Two protons and four neutrons in the 0g9/2 shell with an attraction in J = 1 pairs alone: bounds on the lowest I = 3, T = 1 level

Two protons and four neutrons occupy one j = 9/2 orbit, a finite basis of 20 states. In MeV,
H = −n₁,
where n_J counts the pairs of angular momentum J = 0, …, 9 (isospin 1 for even J, 0 for odd). The lowest level thus has as many J = 1 pairs as its quantum numbers permit. Bound E, the lowest of the 26 levels with total spin I = 3 and isospin T = 1.

Bounds are rounded outwards (lower ones down, upper ones up). Gaps and percentages come from the printed numbers.

⟨H⟩ depends only on the mean n_J ≥ 0, so minimizing it under any conditions that every state obeys bounds E from below. There are 6·5/2 = 15 pairs, so E ≥ 15·(−1) = −15. Written as a sum over pairs, T² fixes Y = n₀ + n₂ + n₄ + n₆ + n₈ at T(T + 1)/2 + 3·6·4/8 = 10. Likewise I² fixes X = 2 n₁ + 6 n₂ + 12 n₃ + 20 n₄ + 30 n₅ + 42 n₆ + 56 n₇ + 72 n₈ + 90 n₉ at I(I + 1) + 6·4·j(j + 1) = 12 + 594 = 606. These sum rules give −5.00, at n₁ = 5, n₆ = 62/15 and n₈ = 88/15.

The square of the rank-k multipole operator (k = 2, …, 9) can't be negative. Recoupled into pairs, it is G_k = 6 + 2 Σ R_k(J) n_J ≥ 0, with R_k(J) = −10(−1)^J{9/2 9/2 J; 9/2 9/2 k} (a 6j symbol). The isovector one (k ≥ 1) is G′_k = 18 + 2 (Σ_(J even) − 3 Σ_(J odd)) R_k(J) n_J ≥ 0. The SO(5) quasi-spin Casimir gives n₀ = [(6 − v)(20 − v)/4 + t(t + 1) − 2]/10 at seniority v and reduced isospin t. State counting allows (v, t) = (4, 2), (4, 1), (4, 0) and (6, 1), with n₀ = 6/5, 4/5, 3/5 and 0, so n₀ ≤ 6/5.

Of these 18 inequalities the minimum violates five. Each step imposes the violated one that raises the bound most. Only the closest runners-up are named, and bounds come from the unrounded minima.
1. G′₉ = 18 − (92378 n₀ + 226746 n₁ + 50388 n₂ + 81396 n₃ + 11628 n₄ + 11628 n₅ + 969 n₆ + 513 n₇ + 19 n₈ + 3 n₉)/46189 is −6.63 there. Imposing G′₉ ≥ 0 gives E ≥ −3.64, at n₁ ≈ 3.635, n₆ ≈ 6.590, n₇ ≈ 1.365 and n₈ ≈ 3.410. In its place, G₃ (which was −5.8) would give −4.05, G′₂ (which was −15) would give −4.21 and G₅ (which was −1.7) would give −4.72.
2. G′₂ = 18 + (66 n₀ − 174 n₁ + 43 n₂ − 69 n₃ + n₄ + 57 n₅ − 32 n₆ + 96 n₇ − 12 n₈ − 108 n₉)/33 is −4.83 there. Imposing G′₂ ≥ 0 gives E ≥ −3.52, at n₁ ≈ 3.51, n₄ ≈ 2.74, n₆ ≈ 2.05, n₇ ≈ 1.49 and n₈ ≈ 5.20. In its place, G₃ (which was −1.1) would give −3.64.
3. G₃ = 6 − (6006 n₀ + 4550 n₁ + 2093 n₂ − 555 n₃ − 2429 n₄ − 2709 n₅ − 1120 n₆ + 1568 n₇ + 2940 n₈ − 1764 n₉)/3003 is −2.21 there. Imposing G₃ ≥ 0 gives E ≥ −3.16, at n₁ ≈ 3.15, n₄ ≈ 1.82, n₅ ≈ 1.85, n₆ ≈ 2.70 and n₈ ≈ 5.48. In its place, G′₄ (which was −2.0) would give −3.48.
4. G₅ = 6 − (858 n₀ + 338 n₁ − 247 n₂ − 387 n₃ − 17 n₄ + 339 n₅ + 104 n₆ − 376 n₇ + 204 n₈ − 36 n₉)/429 is −1.13 there. Imposing G₅ ≥ 0 gains nothing, but moves the minimum to n₁ ≈ 3.15, n₄ ≈ 1.54, n₅ ≈ 1.22, n₆ ≈ 3.73, n₇ ≈ 0.622 and n₈ ≈ 4.73.
Now all 18 hold, and G′₉ is no longer tight. The linear program's multipliers give a certificate, in which no term after the first is negative in this sector. Using Σ n_J = 15,
H = −347/110 + (5/11) n₀ + (1/4) n₂ + (13/28) n₃ + (1/16) G′₂ + (13/80) G₃ + (2/11) (Y − 10) + (1/165) (X − 606) ≥ −347/110.
Leaving out one group at a time, the linear program falls to −3.96 without the G′_k and to −3.48 without the odd-rank G_k, and can spare seniority or the even-rank G_k.

Trial states in this sector bound E from above. One of greatest G₂, with n_J ≈ 0.46, 0.65, 3.12, 0.74, 2.23, 0.52, 1.18, 0.81, 3.01, 2.28, gives E ≤ −0.65. The best I = 3, T = 1 vector in 539 determinants (60 ms), with n_J ≈ 0.06, 1.79, 1.23, 0.40, 1.99, 0.93, 3.08, 1.12, 3.63, 0.77, gives E ≤ −1.78. The best vector's excess of 1.38 MeV over −3.16 comes from the certificate's terms (multiplier times value in the unrounded state), led by (1/16)·7.58 for G′₂ (34%), (13/80)·2.28 for G₃ (27%), (1/4)·1.23 for n₂ (22%), (13/28)·0.397 for n₃ (13%) and (5/11)·0.0645 for n₀ (2%). The other 2% is rounding.

For O of the form a†a†a† (T1) or a†a†a (T2), the three-body terms of O†O + OO† ≥ 0 cancel, which leaves 49 matrix conditions on the n_J, of size ≤ 10. Another minimum of the linear program violates 22, above all T2 at rank 1/2 and isospin 1/2. That one implies −7 n₀ − 74 n₁ + 42 n₂ + 96 n₃ + 13 n₄ + 65 n₅ + 29 n₆ + 20 n₇ − 16 n₈ + 9 n₉ ≥ 0, where step 4 has −89, and this cut alone gives −3.01. With all 49, a minimum (uncertified) has n_J ≈ 0.00, 2.48, 0.29, 0.30, 1.60, 0.43, 4.66, 1.62, 3.45, 0.18.
conditions | E ≥ | gap | time
sum rules | −5.00 | 213% | <1 ms
linear program | −3.16 | 91% | 3 ms
+ T1 | −3.16 | 91% | 30 ms
+ T2 | −2.48 | 46% | 0.1 s
Gaps to the upper bound are shares of the 1.51 MeV of binding below −0.27, the mean energy of all T = 1 states. So −2.48 ≤ E ≤ −1.78 MeV, with the lower bound from the T2 row, whose own certificate isn't printed.

Nearby spins have these numbers of levels, two lower bounds and upper bound.
I | levels | linear program | + T1, T2 | E ≤
0 | 9 | −3.23 | −2.54 | −1.63
1 | 10 | −3.22 | −2.53 | −1.21
2 | 27 | −3.20 | −2.51 | −1.83
3 | 26 | −3.16 | −2.48 | −1.78
4 | 39 | −3.11 | −2.44 | −1.81
5 | 35 | −3.05 | −2.38 | −1.66
6 | 44 | −2.98 | −2.32 | −1.88
7 | 37 | −2.89 | −2.24 | −1.49
The lowest T = 1 level lies at or below −1.88. Run on all 21 possible spins, listed or not, the linear program leaves I ≤ 14 for it, the least bound among the rest being −1.78 at I = 15. Adding T1 and T2 leaves I ≤ 10, the least bound among the rest being −1.83 at I = 11.